Masses 1, 1, 4 and 4 with charges 1, 2, 2 and 2 in a 3D trap, at coupling 0.2

In the 3D continuum (ħ = 1), with no exchange symmetry imposed,
H = p₁²/2 + p₂²/2 + p₃²/8 + p₄²/8 + r₁²/2 + r₂² + r₃² + r₄² + 0.4/r₁₂ + 0.4/r₁₃ + 0.4/r₁₄ + 0.8/r₂₃ + 0.8/r₂₄ + 0.8/r₃₄.
Bound the lowest energy E.

Final and intermediate bounds are rounded outwards (lower ones down, upper ones up), with their coefficients rounded in the safe direction. Gaps come from the printed bounds.

1. No repulsion. Dropping the positive repulsion leaves independent oscillators, so E ≥ (3/2)(1 + √2 + √2/2 + √2/2) ≥ 5.742.

2. Tangents. By convexity in r², g/r ≥ 3g/(2d) − gr²/(2d³):
d = 1.8: 0.4/r₁₂ ≥ 0.3333 − 0.069r₁₂²/2
d = 1.6: 0.4/r₁₃ ≥ 0.375 − 0.098r₁₃²/2
d = 1.6: 0.4/r₁₄ ≥ 0.375 − 0.098r₁₄²/2
d = 1.5: 0.8/r₂₃ ≥ 0.8 − 0.238r₂₃²/2
d = 1.5: 0.8/r₂₄ ≥ 0.8 − 0.238r₂₄²/2
d = 1.3: 0.8/r₃₄ ≥ 0.9230 − 0.365r₃₄²/2
The potential is then at least 3.6063 + Σ Kᵢⱼrᵢ·rⱼ/2, with K = [0.735, 0.069, 0.098, 0.098; 0.069, 1.455, 0.238, 0.238; 0.098, 0.238, 1.299, 0.365; 0.098, 0.238, 0.365, 1.299].

3. A sum of squares. For symmetric B and the mass matrix M, Σ ‖(∇ⱼ + (Br)ⱼ)ψ‖²/(2mⱼ) ≥ 0 says that the kinetic energy plus r·BM⁻¹Br/2 is at least (3/2)Σ Bᵢᵢ/mᵢ. B = [0.84, 0.03, 0.06, 0.06; 0.03, 1.19, 0.13, 0.13; 0.06, 0.13, 2.22, 0.31; 0.06, 0.13, 0.31, 2.22] leaves
K − BM⁻¹B = [0.0267, 0.0042, 0.00575, 0.00575; 0.0042, 0.02955, −0.000725, −0.000725; 0.00575, −0.000725, 0.022375, 0.0004; 0.00575, −0.000725, 0.0004, 0.022375],
which is diagonally dominant, hence nonnegative. Dropping it, E ≥ 3.6063 + (3/2)(0.84 + 1.19 + 2.22/4 + 2.22/4) ≥ 8.316.

4. A Gaussian trial state. In exp(−r·Cr/20), ⟨pᵢ²⟩ = 0.15Cᵢᵢ, and each Cartesian component has the covariance 5C⁻¹. A component of rᵢⱼ has the variance σ² = 5(C⁻¹ᵢᵢ + C⁻¹ⱼⱼ − 2C⁻¹ᵢⱼ), and ⟨1/rᵢⱼ⟩ = √(2/π)/σ. Take C = [8, 0, 1, 1; 0, 11, 2, 2; 1, 2, 20, 4; 1, 2, 4, 20], whose leading minors are 8, 88, 1717, 32416, with C⁻¹ = [4096, 64, −176, −176; 64, 3040, −256, −256; −176, −256, 1717, −309; −176, −256, −309, 1717]/32416.
Kinetic energy: 0.075(8 + 11 + 20/4 + 20/4) = 2.175
Trap: (15/2)(4096 + 2·3040 + 2·1717 + 2·1717)/32416 ≤ 3.9435
Repulsion: √(12966.4/π)·(0.4/√7008 + 0.4/√6165 + 0.4/√6165 + 0.8/√5269 + 0.8/√5269 + 0.8/√4052) ≤ 3.1851
So E ≤ 2.175 + 3.9435 + 3.1851 ≤ 9.304.

Result: 8.316 ≤ E ≤ 9.304. The gap is 27.7% of the trial energy's rise above step 1, 3.562.

Second case. With no exchange symmetry imposed,
H = p₁²/2 + p₂²/2 + p₃²/8 + p₄²/8 + r₁²/2 + r₂² + r₃² + r₄² + 1/r₁₂ + 1/r₁₃ + 1/r₁₄ + 2/r₂₃ + 2/r₂₄ + 2/r₃₄.

1. No repulsion. Dropping the positive repulsion leaves independent oscillators, so E ≥ (3/2)(1 + √2 + √2/2 + √2/2) ≥ 5.74.

2. Tangents. By convexity in r², g/r ≥ 3g/(2d) − gr²/(2d³):
d = 2: 1/r₁₂ ≥ 0.75 − 0.125r₁₂²/2
d = 2: 1/r₁₃ ≥ 0.75 − 0.125r₁₃²/2
d = 1.8: 1/r₁₄ ≥ 0.833 − 0.172r₁₄²/2
d = 1.7: 2/r₂₃ ≥ 1.764 − 0.408r₂₃²/2
d = 1.7: 2/r₂₄ ≥ 1.764 − 0.408r₂₄²/2
d = 1.6: 2/r₃₄ ≥ 1.875 − 0.489r₃₄²/2
The potential is then at least 7.736 + Σ Kᵢⱼrᵢ·rⱼ/2, with K = [0.578, 0.125, 0.125, 0.172; 0.125, 1.059, 0.408, 0.408; 0.125, 0.408, 0.978, 0.489; 0.172, 0.408, 0.489, 0.931].

3. A sum of squares. B = [0.74, 0.06, 0.08, 0.12; 0.06, 1, 0.26, 0.26; 0.08, 0.26, 1.83, 0.46; 0.12, 0.26, 0.46, 1.77] leaves
K − BM⁻¹B = [0.0216, 0.0076, −0.0002, 0.0053; 0.0076, 0.0216, −0.00565, −0.00415; −0.0002, −0.00565, 0.013875, −0.0022; 0.0053, −0.00415, −0.0022, 0.012875],
which is diagonally dominant, hence nonnegative. Dropping it, E ≥ 7.736 + (3/2)(0.74 + 1 + 1.83/4 + 1.77/4) ≥ 11.69.

4. A Gaussian trial state. Take C = [7, 1, 1, 1; 1, 9, 3, 3; 1, 3, 16, 6; 1, 3, 6, 16], whose leading minors are 7, 62, 926, 12320, with C⁻¹ = [1800, −160, −60, −60; −160, 1520, −200, −200; −60, −200, 926, −306; −60, −200, −306, 926]/12320.
Kinetic energy: 0.075(7 + 9 + 16/4 + 16/4) = 1.8
Trap: (15/2)(1800 + 2·1520 + 2·926 + 2·926)/12320 ≤ 5.202
Repulsion: √(4928/π)·(1/√3640 + 1/√2846 + 1/√2846 + 2/√2846 + 2/√2846 + 2/√2464) ≤ 6.707
So E ≤ 1.8 + 5.202 + 6.707 ≤ 13.71.

Result: 11.69 ≤ E ≤ 13.71. The gap is 25.3% of the trial energy's rise above step 1, 7.97.

Third case. With no exchange symmetry imposed,
H = p₁²/2 + p₂²/2 + p₃²/8 + p₄²/8 + r₁²/2 + r₂² + r₃² + r₄² + 2/r₁₂ + 2/r₁₃ + 2/r₁₄ + 4/r₂₃ + 4/r₂₄ + 4/r₃₄.

1. No repulsion. As in the last case.

2. Tangents. By convexity in r², g/r ≥ 3g/(2d) − gr²/(2d³):
d = 2.2: 2/r₁₂ ≥ 1.363 − 0.188r₁₂²/2
d = 2: 2/r₁₃ ≥ 1.5 − 0.25r₁₃²/2
d = 2: 2/r₁₄ ≥ 1.5 − 0.25r₁₄²/2
d = 2: 4/r₂₃ ≥ 3 − 0.5r₂₃²/2
d = 2: 4/r₂₄ ≥ 3 − 0.5r₂₄²/2
d = 2: 4/r₃₄ ≥ 3 − 0.5r₃₄²/2
The potential is then at least 13.363 + Σ Kᵢⱼrᵢ·rⱼ/2, with K = [0.312, 0.188, 0.25, 0.25; 0.188, 0.812, 0.5, 0.5; 0.25, 0.5, 0.75, 0.5; 0.25, 0.5, 0.5, 0.75].

3. A sum of squares. B = [0.52, 0.11, 0.21, 0.21; 0.11, 0.85, 0.36, 0.36; 0.21, 0.36, 1.44, 0.45; 0.21, 0.36, 0.45, 1.44] leaves
K − BM⁻¹B = [0.00745, −0.0005, 0.001975, 0.001975; −0.0005, 0.0126, 0.0008, 0.0008; 0.001975, 0.0008, 0.007275, 0.0023; 0.001975, 0.0008, 0.0023, 0.007275],
which is diagonally dominant, hence nonnegative. Dropping it, E ≥ 13.363 + (3/2)(0.52 + 0.85 + 1.44/4 + 1.44/4) ≥ 16.49.

4. A Gaussian trial state. Take C = [5, 1, 2, 2; 1, 8, 4, 4; 2, 4, 13, 6; 2, 4, 6, 13], whose leading minors are 5, 39, 411, 3843, with C⁻¹ = [840, −21, −84, −84; −21, 609, −126, −126; −84, −126, 411, −138; −84, −126, −138, 411]/3843.
Kinetic energy: 0.075(5 + 8 + 13/4 + 13/4) ≤ 1.463
Trap: (15/2)(840 + 2·609 + 2·411 + 2·411)/3843 ≤ 7.225
Repulsion: √(1537.2/π)·(2/√1491 + 2/√1419 + 2/√1419 + 4/√1272 + 4/√1272 + 4/√1098) ≤ 11.127
So E ≤ 1.463 + 7.225 + 11.127 ≤ 19.82.

Result: 16.49 ≤ E ≤ 19.82. The gap is 23.7% of the trial energy's rise above step 1, 14.08.